Casimir inequalities for the spin-1 Heisenberg double comb

Each cell n ∈ ℤ has spins aₙ, bₙ and cₙ of length 1 (ħ = 1), and

H = Σₙ [bₙ·bₙ₊₁ + aₙ·bₙ + bₙ·cₙ].

Bound the ground-state energy per cell, e, in exact rationals by adding angular momenta.

Bounds and percentage ranges are rounded outwards (lower ends down, upper ends up). The gap and percentages come from the printed bounds.

Averaged over n, let x = ⟨bₙ·bₙ₊₁⟩ and y = ⟨aₙ·bₙ + bₙ·cₙ⟩/2, so that e = x + 2y. A block here is two groups of spins, with one coupling inside each and one between them. The pairs in a group of total length A add up to [A(A + 1) − Σs(s + 1)]/2, and groups of lengths A ≥ B have a scalar product in [−B(A + 1), AB]. A block's lowest level, averaged over its images under the lattice's symmetries, is a linear inequality on the means, and a linear program combines these.

Single bonds give x ≥ −2 and y ≥ −2, so e ≥ −2 − 4 = −6.

Blocks of three spins:
- b₁·(c₁ + b₂) ≥ −1×(2 + 1), so x + y ≥ −3 (the last optimum had −4).
- b₁·(a₁ + c₁) ≥ −1×(2 + 1), so y ≥ −3/2 (was −2).
Then e = (x + y) + y ≥ −3 − 3/2 = −9/2 = −4.5. An optimal point is x = −3/2, y = −3/2.

Blocks of four spins:
- b₁·(a₁ + c₁ + b₂) ≥ −1×(3 + 1), so x + 2y ≥ −4 (was −9/2).
Then e = (x + 2y) ≥ −4. An optimal point is x = −4/3, y = −4/3. Such blocks of five or six gain nothing in x and y alone.

All two-group blocks of up to six among seven consecutive spins (ordered a₁, b₁, c₁, a₂, …), with 10 unknowns, stay at −4.

From above, take products of blocks in which two groups at full length are coupled to their least total spin. The projection theorem gives the moments, and a bond between blocks has their product. Periods of 1, 2 and 3 cells were searched.
- Single spins, repeated every two cells: point a₁, c₁, b₂ up and b₁, a₂, c₂ down. Then x = −1 and y = −1, so e ≤ −3.
- Pairs: nothing lower was found.
- Up to five spins, repeated every two cells: couple a₁ + c₁ (spin 2) with b₁ to total spin 1, pointing up, so that, for example, ⟨a₁·b₁⟩ = −3/2, ⟨aᶻ₁⟩ = 3/4 and ⟨bᶻ₁⟩ = −1/2; likewise a₂ + c₂ with b₂, pointing down. Then x = −1/4 and y = −3/2, so e ≤ −13/4 = −3.25.

Numerically, weighted clusters of 8 spins certify e ≥ −3.823 (0.2 s for the best cluster tried), and a matrix-product state of bond dimension 32 certifies e ≤ −3.713 (2 s). The gap between the rational bounds −4 and −13/4 is 0.750, about 20% of |e| ≈ 3.713. By the numerical bounds, the rational lower bound's own error is 23 to 39% of that gap.

The matrix-product state has x = −0.977 and y = −1.368 (uncertified).

With coupling J on the y bonds, e = x + 2Jy. Other blocks then matter too:
- b₂·(b₁ + b₃) ≥ −1×(2 + 1), so x ≥ −3/2.
- b₂·(b₁ + a₂ + b₃) ≥ −1×(3 + 1), so 2x + y ≥ −4.
- b₂·(b₁ + a₂ + c₂ + b₃) ≥ −1×(4 + 1), so x + y ≥ −5/2.

J | optimal x, y | e ≥
0 to 1/2 | −3/2, −1 | −3/2 − 2J
1/2 to 4 | −1, −3/2 | −1 − 3J